Effective mass along ∇z from the ground state's density, in a rhombohedral lattice with space group R3c

In the infinite continuum, H = −∇² + (∇²√ρ)/√ρ has ground state √ρ, where

ρ = 1 − 0.15 C₁ − 0.3 C₂
C₁ = sin(x − 2z) − sin(y + 2z) − sin(x − y + 2z)
C₂ = [sin(2x − y) − sin(x − 2y) − sin(x + y)] sin 3z

The coordinates are the phases of the reciprocal basis vectors, in which ∇² = ∂x² + ∂x∂y + ∂y² + 0.25∂z². For small k along ∇z the lowest band is φ|k|². Bound φ = m/m*, which is also a mean-field condensate's superfluid fraction at this density.

Bounds are rounded outwards (lower ones down, upper ones up). Percentages come from the printed numbers.

For periodic u, the state √ρ exp(iκ(z + u)) has energy κ²J, where J = ⟨ρ|∇(z + u)|²⟩ is a mean over the cell. The best u is exact to order κ², so φ = min J/0.25. Subdividing the cell proves 0.19 ≤ ρ ≤ 1.81, so φ ≥ 0.19. By Cauchy–Schwarz, any conserved current also gives a lower bound. A uniform one gives φ ≥ 1/⟨1/ρ⟩ ≥ 0.87, and straight streamlines (Leggett) the mean of each line's harmonic mean, φ ≥ 0.88. At fixed z, ρ averages to 1, so no u(z) improves on φ ≤ 1.

Any u has a residual r = ∇·ρ∇(z + u), and correcting it would lower J by exactly ⟨r (−∇·ρ∇)⁻¹ r⟩. Replacing ρ there by its extremes puts the minimum between J − R/0.19 and J − R/1.81, where R = ⟨r (−∇²)⁻¹ r⟩. These eleven waves are needed, with −∇²f = tf:

wave | t | mean square
f₁ = cos(x − 2z) + cos(y + 2z) + cos(x − y + 2z) | 2 | 3/2
f₂ = [sin(2x − y) − sin(x − 2y) − sin(x + y)] cos 3z | 5.25 | 3/4
f₃ = sin(x + 4z) − sin(y − 4z) − sin(x − y − 4z) | 5 | 3/2
f₄ = cos(3x − 2y − z) − cos(3x − y + z) − cos(2x − 3y − z) + cos(2x + y + z) + cos(x − 3y + z) − cos(x + 2y − z) | 7.25 | 3
f₅ = sin(2x − 4z) − sin(2y + 4z) − sin(2x − 2y + 4z) | 8 | 3/2
f₆ = sin 6z | 9 | 1/2
f₇ = [cos(2x − y) + cos(x − 2y) + cos(x + y)] sin 6z | 12 | 3/4
f₈ = cos(3x − 2y + 5z) − cos(3x − y − 5z) − cos(2x − 3y + 5z) + cos(2x + y − 5z) + cos(x − 3y − 5z) − cos(x + 2y + 5z) | 13.25 | 3
f₉ = sin(3x + 6z) − sin(3y − 6z) − sin(3x − 3y − 6z) | 18 | 3/2
f₁₀ = sin(3x − 6z) − sin(3y + 6z) − sin(3x − 3y + 6z) | 18 | 3/2
f₁₁ = [cos(4x − 2y) + cos(2x − 4y) + cos(2x + 2y)] sin 6z | 21 | 3/4

∇z·∇C₁ = −0.5 f₁ and ∇z·∇C₂ = 0.75 f₂. So u = 0 has r = 0.075 f₁ − 0.225 f₂ and R = 0.075²×(3/2)/2 + 0.225²×(3/4)/5.25 ≈ 0.01145, giving 0.758 ≤ φ ≤ 0.975, which gains nothing from below. Next vary u in f₁ and f₂.

−∇·(C₁∇f₁) = −(5/2) f₃ + 2 f₅
−∇·(C₂∇f₁) = (1/2) f₄ − (5/4) f₈
−∇·(C₁∇f₂) = (21/16) f₄ + (33/16) f₈
−∇·(C₂∇f₂) = (27/8) f₆ − 3 f₇ + (9/4) f₉ − (9/4) f₁₀ − (21/8) f₁₁

With coefficients c₁ and c₂, J = 0.25 − 0.225 c₁ + 0.3375 c₂ + 3 c₁² + 3.9375 c₂². Near its minimum, u = 0.037 f₁ − 0.043 f₂ has J ≈ 0.2385 and
r = 0.001 f₁ + 0.00075 f₂ − 0.013875 f₃ − 0.002915625 f₄ + 0.0111 f₅ − 0.0435375 f₆ + 0.0387 f₇ − 0.027178125 f₈ − 0.029025 f₉ + 0.029025 f₁₀ + 0.0338625 f₁₁.
Then R ≈ 0.000633 (its largest parts being 26% from f₈, 17% from f₆ and 15% from f₇), so 0.940 ≤ φ ≤ 0.953. The best u has the symmetry of ∇z·∇ρ, and all such waves up to a cutoff give:

symmetrized waves in u | J/0.25 ≤ | φ ≥ | φ ≤ | width/(1 − φ) | time
9 with t ≤ 5.25 | 0.954 | 0.941 | 0.953 | 25% | 1 ms
21 with t ≤ 11 | 0.9535 | 0.9437 | 0.9524 | 18% | 1 ms
48 with t ≤ 19.25 | 0.9517 | 0.9496 | 0.9515 | 3.9% | 2 ms
107 with t ≤ 32.25 | 0.95122 | 0.95088 | 0.95118 | 0.61% | 2 ms
238 with t ≤ 57 | 0.951133 | 0.951084 | 0.951128 | 0.090% | 5 ms
483 with t ≤ 92 | 0.9511192 | 0.9511148 | 0.9511188 | 0.0082% | 15 ms

So 1.0513933 ≤ m*/m ≤ 1.0513978. Second order in ρ − 1 gives 1 − 0.01145/0.25, which is provably too high, by about 6.3% of 1 − φ. Along ∇x, φ lies in [0.9701, 0.9703], so that direction is lighter.

Changing the modulation gives:

ρ | second order | certified φ
1 − 0.075 C₁ − 0.15 C₂ | 0.9885 | [0.9883, 0.9884]
1 − 0.3 C₂ | 0.9711 | [0.9692, 0.9693]
1 − 0.15 C₁ | 0.9831 | [0.9827, 0.9828]